Entropy of the five-colouring problem on a two-dimensional net with coordination 4 and 5

The infinite net has sites A, B, C and D in each cell (x,y). The bonds are A–B, A–B(−1,0), A–C, A–D(0,−1), B–C, B–C(1,0), B–D, C–D, C–D(−1,0) and their translates, where a bare letter means cell 0. Each site has one of the colours a, b, c, d, e, and δᵢⱼ is 1 for equal colours and 0 otherwise. The Boltzmann weight has a factor (1 − δᵢⱼ) for each bond. Z sums these weights on a box of N sites with free boundaries. Bound p = lim (ln Z)/N, the entropy per site.

Bounds are rounded outwards (lower ones down, upper ones up). Gaps and percentages come from the printed numbers.

Label sublattices by y mod 2, and give the states a, b, c, d, e independent probabilities (0, 1/2, 1/2, 0, 0) on A₀ and D₀; (1/3, 0, 0, 1/3, 1/3) on A₁ and D₁; (1/2, 0, 0, 0, 1/2) on B₀; (0, 0, 1, 0, 0) on B₁; (0, 0, 0, 1, 0) on C₀; (0, 1, 0, 0, 0) on C₁, which breaks no exclusion. No state has an entropy above p, so p ≥ 0.5345.

Order the sites by y, then x, then letter, and write the weight as a product of one factor W per site, which depends on that site and on a few earlier ones, its shield. Summing over the last site turns its W into a number R(shield), and so on backwards, so each site multiplies Z by between min R and max R. Moving a positive factor from some sites in one W to their translates in another leaves p unchanged, and can make R more even. Each site is numbered 0, and its shield 1, 2, … is the first k of its list, but always includes those before the semicolon, with which it interacts.
A: B(−1,0), D(0,−1); D(−1,0), D(1,−1), D(2,−1), D(3,−1), D(−2,0)
B: A; D(1,−1), D(−1,0), B(−1,0), D(2,−1), D(3,−1), D(−2,0)
C: B, A, D(−1,0), B(−1,0); D(1,−1), D(2,−1), D(3,−1)
D: C, B; D(1,−1), D(2,−1), D(−1,0), D(3,−1), D(−2,0)
Shield states are listed up to permuting the colours. States that break an exclusion within the shield cannot occur, and are left out.

With nothing moved, only the sites that interact with site 0 matter.
A: W = (1 − δ₀₁)(1 − δ₀₂), so R(aa) = 4, R(ab) = 3.
B: W = (1 − δ₀₁), and R = 4 always.
C: With the exclusion already obeyed on 1–2, 2–4 and 3–4, W = (1 − δ₀₁)(1 − δ₀₂)(1 − δ₀₃)(1 − δ₀₄), so R(abac) = R(abbc) = R(abca) = 2, R(abba) = 3, R(abcd) = 1.
D: With the exclusion already obeyed on 1–2, W = (1 − δ₀₁)(1 − δ₀₂), and R = 3 always.
Hence 3 × 4 × 1 × 3 ≤ e^(4p) ≤ 4 × 4 × 3 × 3, and 0.895 ≤ p ≤ 1.243.

At k = 2, move factors from 1,2 of A to 0,2 of B.
A: W = (1 − δ₀₁)(1 − δ₀₂) · (3/4)^δ₁₂, and R = 4×3/4 = 3 always.
B: W = (1 − δ₀₁) · (4/3)^δ₀₂, so R(aa) = 4, R(ab) = 4/3 + 3 = 13/3.
C: With the exclusion already obeyed on 1–2, 2–4 and 3–4, W = (1 − δ₀₁)(1 − δ₀₂)(1 − δ₀₃)(1 − δ₀₄), so R(abac) = R(abbc) = R(abca) = 2, R(abba) = 3, R(abcd) = 1.
D: With the exclusion already obeyed on 1–2, W = (1 − δ₀₁)(1 − δ₀₂), and R = 3 always.
Hence 3 × 4 × 1 × 3 ≤ e^(4p) ≤ 3 × 13/3 × 3 × 3, and 0.895 ≤ p ≤ 1.191.

At k = 3, move factors from 1,2 of A to 0,2 of B; 2,3 of A to 3,0 of D and 2,3 of C to 0,3 of A.
A: With the exclusion already obeyed on 1–3, W = (1 − δ₀₁)(1 − δ₀₂) · (4/5)^δ₁₂ · (7/6)^δ₂₃ · (3/2)^δ₀₃, so R(aab) = 6/5 + 3×4/5 = 18/5, R(abb) = R(abc) = 3×7/6 = 7/2.
B: W = (1 − δ₀₁) · (5/4)^δ₀₂, so R(aaa) = R(aab) = 4, R(aba) = R(abb) = R(abc) = 5/4 + 3 = 17/4.
C: With the exclusion already obeyed on 1–2, 2–4 and 3–4, W = (1 − δ₀₁)(1 − δ₀₂)(1 − δ₀₃)(1 − δ₀₄) · (2/3)^δ₂₃, so R(abac) = R(abba) = R(abca) = 2, R(abbc) = 2×2/3 = 4/3, R(abcd) = 1.
D: With the exclusion already obeyed on 1–2, W = (1 − δ₀₁)(1 − δ₀₂) · (6/7)^δ₀₃, so R(aba) = R(abb) = 3, R(abc) = 6/7 + 2 = 20/7.
Hence 7/2 × 4 × 1 × 20/7 ≤ e^(4p) ≤ 18/5 × 17/4 × 2 × 3, and 0.922 ≤ p ≤ 1.130.

At k = 4, move factors from 1,2 of A to 0,2 of B; 2,3 of A to 3,0 of D; 1,2 of B to 0,4 of A; 1,3 of B to 0,3 of A; 2,3 of C to 0,3 of A; 1,3 of C to 0,3 of B and 1,4 of C to 0,4 of B.
A: With the exclusion already obeyed on 1–3, W = (1 − δ₀₁)(1 − δ₀₂) · (7/9)^δ₁₂ · (15/13)^δ₂₃ · (16/17)^δ₀₄ · (6/7)^δ₀₃ · (7/4)^δ₀₃, so R(aaba) = R(abca) = R(abcb) = 7/6 + 3×7/9 = 7/2, R(aabb) = 175/51, R(aabc) = 1057/306, R(abba) = R(abbb) = 45/13, R(abbc) = 240/221 + 2×15/13 = 750/221, R(abcc) = 58/17, R(abcd) = 117/34.
B: With the exclusion already obeyed on 1–4 and 3–4, W = (1 − δ₀₁) · (9/7)^δ₀₂ · (17/16)^δ₁₂ · (7/6)^δ₁₃ · (13/7)^δ₀₃ · (7/4)^δ₀₄, so R(aaab) = 2261/384, R(aabc) = 2669/448, R(abab) = 49/8, R(abac) = 3/2 + 49/24 + 2×7/6 = 47/8, R(abbc) = 117/49 + 7/4 + 2 = 1203/196, R(abcb) = 171/28, R(abcd) = 165/28.
C: With the exclusion already obeyed on 1–2, 2–4 and 3–4, W = (1 − δ₀₁)(1 − δ₀₂)(1 − δ₀₃)(1 − δ₀₄) · (4/7)^(δ₁₄ + δ₂₃) · (7/13)^δ₁₃, so R(abac) = 2×7/13 = 14/13, R(abba) = 3×16/49 = 48/49, R(abbc) = R(abca) = 2×4/7 = 8/7, R(abcd) = 1.
D: With the exclusion already obeyed on 1–2, W = (1 − δ₀₁)(1 − δ₀₂) · (13/15)^δ₀₃, so R(abca) = R(abcb) = R(abcc) = R(abcd) = 13/15 + 2 = 43/15, and otherwise R = 3.
Hence 750/221 × 47/8 × 48/49 × 43/15 ≤ e^(4p) ≤ 7/2 × 1203/196 × 8/7 × 3, and 1.006 ≤ p ≤ 1.075.

Next, arbitrary moved factors are optimized for each side separately, the lower one by a local search. The upper bound is then the Markov entropy decomposition, which replaces the entropy per site by that of a site given its shield. Gaps are relative to Δ ≈ 1.04, the midpoint of the best bounds.
k | shield states | p ≥ | p ≤ | gap/Δ | time
1 | 9 | 0.895 | 1.243 | 33% | 0.06 s
2 | 10 | 0.895 | 1.191 | 28% | 0.06 s
3 | 16 | 0.982 | 1.125 | 14% | 0.07 s
4 | 32 | 1.035 | 1.059 | 2.3% | 0.07 s
5 | 111 | 1.0420 | 1.0447 | 0.26% | 0.1 s
6 | 462 | 1.04278 | 1.04369 | 0.088% | 0.2 s
7 | 2,049 | 1.04292 | 1.04351 | 0.057% | 4 s

The Bethe approximation, 1.1074, lies 6.1% of Δ above the best upper bound. At k = 6, the upper bound is 1.243 with nothing moved, no better with one-site factors, 1.0575 with pairs, 1.0542 with triples, 1.04423 with four-site factors and 1.04369 with all.